Is the CCSD density matrix that of any state? The nitrosonium ion (NO⁺) at 1.5 Å, (10e, 8o)

The bond is stretched from 1.06 to 1.5 Å. H is the Coulomb Hamiltonian of 10 electrons in the 8 natural orbitals of a ¹A₁ CASSCF/cc-pVDZ solution, with 2 inner orbitals (2 a₁) kept full. This finite model is defined by its integrals in double precision, and its lower bounds say nothing about the continuum.

Orbitals (C2v labels; main atomic weights):
1 (a₁): O 2sσ
2 (a₁): σ on N; N 2s 86%
3 (a₁): σ; O 2p 56%, N 2p 42%
4 (b₁), 5 (b₂): π; O 2p 64%, N 2p 36%
6 (b₁), 7 (b₂): π*; N 2p 63%, O 2p 35%
8 (a₁): σ*; N 2p 52%, O 2p 35%

The determinant Φ with occupations |22222000⟩ lies at −128.5747 hartree. E is H's lowest singlet eigenvalue, in millihartree (mEh) from there, and −E will be called the correlation energy. Which positivity conditions do the CCSD moments break, and does that take the CCSD energy below E?

Energy bounds are rounded outwards (lower ones down, upper ones up), and the Hartree–Fock, MP2, CCSD and CCSD(T) energies towards E. The bounds' gaps, and the percentages that follow, come from the printed numbers.

⟨H⟩ is linear in the one- and two-electron density matrices (the moments), so its minimum under conditions that every state obeys is a lower bound, here certified in interval arithmetic. The minimizing moments are called the optimum. With annihilators a, occupations n = a†a and their total N, ⟨B†B⟩ ≥ 0 for any linear combination B of monomials aa (D), a†a† (Q) or a†a (G). For aaa (T1) or a†aa (T2), the three-electron terms cancel in ⟨B†B + BB†⟩ ≥ 0. The moments are spin-invariant, and obey the sum rules ⟨X(N − 10)⟩ = ⟨XS_z⟩ = 0 for X = 1 or a†a.

Full CI (328 ¹A₁ functions) gives a state Ψ with the leading weights |22222000⟩ 0.762, |22202200⟩ 0.049, |22220020⟩ 0.049, |22211110⟩ 0.045, |22112101⟩ 0.019, |22121011⟩ 0.019. Ψ proves E ≤ −344.55 and is numerically exact, so a lower bound's gap to that is its own slack. MP2, CCSD (iterated from the CISD amplitudes) and CCSD(T) are floating-point values for the same H, on the restricted Hartree–Fock solution that Φ relaxes to. Its HOMO–LUMO gap is 0.54 hartree. In mEh from Φ, it lies at −17.23, MP2 at −281.22, CCSD at −324.14 and CCSD(T) at −351.06.

The CCSD moments are symmetrized matrix elements between its left (Λ) and right states. They obey the sum rules and give its energy, but since the two states differ, squares need not be positive. Like the optima, they are uncertified. In this selection, n with no arrow counts both spins, and S is an orbital's spin.
rounded mean of | Ψ | CCSD | DQG+T1+T2 | DQG
n₁ | 1.996 | 1.998 | 1.996 | 1.994
n₂ | 1.981 | 1.987 | 1.980 | 1.969
n₃ | 1.907 | 1.922 | 1.901 | 1.888
n₄ | 1.788 | 1.796 | 1.778 | 1.775
n₅ | 1.788 | 1.872 | 1.778 | 1.775
n₆ | 0.221 | 0.208 | 0.231 | 0.246
n₇ | 0.221 | 0.136 | 0.231 | 0.246
n₈ | 0.097 | 0.081 | 0.104 | 0.109
a†₆↑a†₆↓a₄↓a₄↑ | −0.229 | −0.247 | −0.231 | −0.242
a†₈↑a†₈↓a₃↓a₃↑ | −0.124 | −0.123 | −0.136 | −0.153
a†₆↑a†₆↓a₂↓a₂↑ | −0.052 | −0.039 | −0.053 | −0.066
S₄·S₅ | −0.032 | −0.033 | −0.035 | −0.045
S₃·S₈ | −0.030 | −0.023 | −0.025 | −0.034

An eigenvalue is the least value of a condition's mean square over B with coefficients of norm 1. For the CCSD moments:
condition | eigenvalue | its operator B
D | −0.0085 | 0.92 a₇↓a₇↑ − 0.33 a₆↓a₆↑ + 0.17 a₅↓a₅↑ − 0.10 a₈↓a₈↑ + …
Q | −0.0090 | 0.94 a†₅↑a†₅↓ − 0.26 a†₄↑a†₄↓ + 0.18 a†₇↑a†₇↓ + …
G | −0.013 | 0.57 a†₅↑a₇↑ + 0.57 a†₅↓a₇↓ + 0.35 a†₄↑a₆↑ + 0.35 a†₄↓a₆↓ − 0.19 a†₃↑a₈↑ + …
T1 | −0.0082 | 0.77 a₇↓a₇↑a₁↑ − 0.46 a₇↓a₇↑a₂↑ − 0.29 a₆↓a₆↑a₁↑ + 0.18 a₆↓a₆↑a₂↑ + 0.14 a₅↓a₅↑a₁↑ + …
T2 | −0.022 | 0.46 n₇↑a₅↑ + 0.30 n₇↓a₅↑ + 0.27 a†₅↓a₇↓a₅↑ + 0.26 a†₄↓a₆↓a₅↑ + 0.23 a†₄↑a₆↑a₅↑ + …

CCSD violates D, for example on orbitals 5 [π] and 7 [π*]. Take B₁ = a₅↓a₅↑ and B₂ = a₇↓a₇↑.
rounded mean of | Ψ | CCSD
B₁†B₁ = n₅↑n₅↓ | 0.857 | 0.901
B₂†B₂ = n₇↑n₇↓ | 0.073 | 0.033
B₁†B₂ = a†₅↑a†₅↓a₇↓a₇↑ | −0.229 | −0.183
In the last column the cross term's size exceeds the Cauchy–Schwarz limit √(0.901×0.033) = 0.172. For B = B₁ + 5B₂, ⟨B†B⟩ = 0.901 + 25×0.033 − 10×0.183 = −0.104, against 0.392 in Ψ.

CCSD violates Q, for example on orbitals 5 [π] and 7 [π*]. Take B₁ = a†₇↑a†₇↓ and B₂ = a†₅↑a†₅↓.
rounded mean of | Ψ | CCSD
B₁†B₁ = (1−n₇↑)(1−n₇↓) = 1 − n₇↑ − n₇↓ + n₇↑n₇↓ | 0.852 | 0.897
B₂†B₂ = (1−n₅↑)(1−n₅↓) = 1 − n₅↑ − n₅↓ + n₅↑n₅↓ | 0.068 | 0.029
B₁†B₂ = a₇↓a₇↑a†₅↑a†₅↓ = a†₅↑a†₅↓a₇↓a₇↑ | −0.229 | −0.183
In the last column the cross term's size exceeds the Cauchy–Schwarz limit √(0.897×0.029) = 0.161. For B = B₁ + 4B₂, ⟨B†B⟩ = 0.897 + 16×0.029 − 8×0.183 = −0.103, against 0.108 in Ψ.

CCSD violates G, for example on orbitals 4, 5 [π] and 6, 7 [π*]. Take B₁ = a†₇↑a₅↓, B₂ = a†₄↑a₆↓ and B₃ = a†₅↑a₇↓.
rounded mean of | Ψ | CCSD
B₁†B₁ = n₅↓(1−n₇↑) = n₅↓ − n₅↓n₇↑ | 0.861 | 0.907
B₂†B₂ = (1−n₄↑)n₆↓ = n₆↓ − n₄↑n₆↓ | 0.078 | 0.079
B₃†B₃ = (1−n₅↑)n₇↓ = n₇↓ − n₅↑n₇↓ | 0.078 | 0.039
B₁†B₂ = a†₅↓a₇↑a†₄↑a₆↓ = a†₄↑a†₅↓a₇↑a₆↓ | −0.087 | −0.089
B₁†B₃ = a†₅↓a₇↑a†₅↑a₇↓ = −a†₅↑a†₅↓a₇↓a₇↑ | 0.229 | 0.183
B₂†B₃ = a†₆↓a₄↑a†₅↑a₇↓ = −a†₅↑a†₆↓a₇↓a₄↑ | −0.043 | −0.044
For B = B₁ − 2B₂ − 5B₃, the last column gives ⟨B†B⟩ = 0.907 + 4×0.079 + 25×0.039 + 4×0.089 − 10×0.183 − 20×0.044 = −0.156, against 0.321 in Ψ.

CCSD violates T1, for example on orbitals 2 [σ on N], 5 [π] and 7 [π*]. Take B₁ = a₅↓a₅↑a₂↑ and B₂ = a₇↓a₇↑a₂↑ (braces are anticommutators).
rounded mean of | Ψ | CCSD
{B₁†, B₁} = n₂↑n₅↑n₅↓ + (1−n₂↑)(1−n₅↑)(1−n₅↓) = 1 − n₂↑ − n₅↑ − n₅↓ + n₂↑n₅↑ + n₂↑n₅↓ + n₅↑n₅↓ | 0.849 | 0.894
{B₂†, B₂} = n₂↑n₇↑n₇↓ + (1−n₂↑)(1−n₇↑)(1−n₇↓) | 0.073 | 0.033
{B₁†, B₂} = [n₂↑ + (1−n₂↑)]a†₅↑a†₅↓a₇↓a₇↑ = a†₅↑a†₅↓a₇↓a₇↑ | −0.229 | −0.183
In the last column the cross term's size exceeds the Cauchy–Schwarz limit √(0.894×0.033) = 0.172. For B = B₁ + 5B₂, ⟨B†B + BB†⟩ = 0.894 + 25×0.033 − 10×0.183 = −0.111, against 0.384 in Ψ.

CCSD violates T2, for example on orbitals 1 [O 2sσ], 5 [π] and 7 [π*]. Take B₁ = a†₁↓a₇↓a₇↑ and B₂ = a†₁↓a₅↓a₅↑.
rounded mean of | Ψ | CCSD
{B₁†, B₁} = (1−n₁↓)n₇↑n₇↓ + n₁↓(1−n₇↑)(1−n₇↓) = n₁↓ − n₁↓n₇↑ − n₁↓n₇↓ + n₇↑n₇↓ | 0.852 | 0.897
{B₂†, B₂} = (1−n₁↓)n₅↑n₅↓ + n₁↓(1−n₅↑)(1−n₅↓) | 0.070 | 0.030
{B₁†, B₂} = [(1−n₁↓) + n₁↓]a†₇↑a†₇↓a₅↓a₅↑ = a†₇↑a†₇↓a₅↓a₅↑ | −0.229 | −0.183
In the last column the cross term's size exceeds the Cauchy–Schwarz limit √(0.897×0.030) = 0.164. For B = B₁ + 4B₂, ⟨B†B + BB†⟩ = 0.897 + 16×0.030 − 8×0.183 = −0.087, against 0.140 in Ψ.

The lower bounds L are:
conditions | L | gap over −E | seconds
DQ | −2149.35 | 524% | 0.1
DQG | −373.18 | 8.3% | 0.2
DQG+T1 | −368.55 | 7.0% | 0.4
DQG+T1+T2 | −350.66 | 1.8% | 2.3
Each comes with an identity ⟨H⟩ − L = a sum of squares, which holds for any moments that obey the sum rules. Split by condition, the certificates found give, in mEh:
certificate | moments | D | Q | G | T1 | T2 | rounding | ⟨H⟩ − L
DQ | Ψ | 119.54 | 1685.25 | – | – | – | 0.01 | 1804.80
DQ | CCSD | 115.23 | 1709.99 | – | – | – | −0.01 | 1825.21
DQG | Ψ | 0.36 | 6.67 | 21.59 | – | – | 0.01 | 28.63
DQG | CCSD | 0.22 | 6.98 | 41.83 | – | – | 0.01 | 49.04
DQG+T1 | Ψ | 0.00 | 3.69 | 14.22 | 6.07 | – | 0.02 | 24.00
DQG+T1 | CCSD | 0.00 | 4.22 | 37.09 | 3.10 | – | 0.00 | 44.41
DQG+T1+T2 | Ψ | 0.00 | 0.10 | 0.54 | 0.00 | 5.45 | 0.02 | 6.11
DQG+T1+T2 | CCSD | 0.00 | 1.01 | 2.47 | 0.00 | 23.04 | 0.00 | 26.52

CCSD is at least 20.41 mEh above E (about 5.9% of −E), although no state has its moments. Only DQG+T1+T2 shows that CCSD(T) is below E, and puts it at least 0.40 mEh below (about 0.12% of −E). MP2 is at least 63.33 mEh above E (about 18% of −E).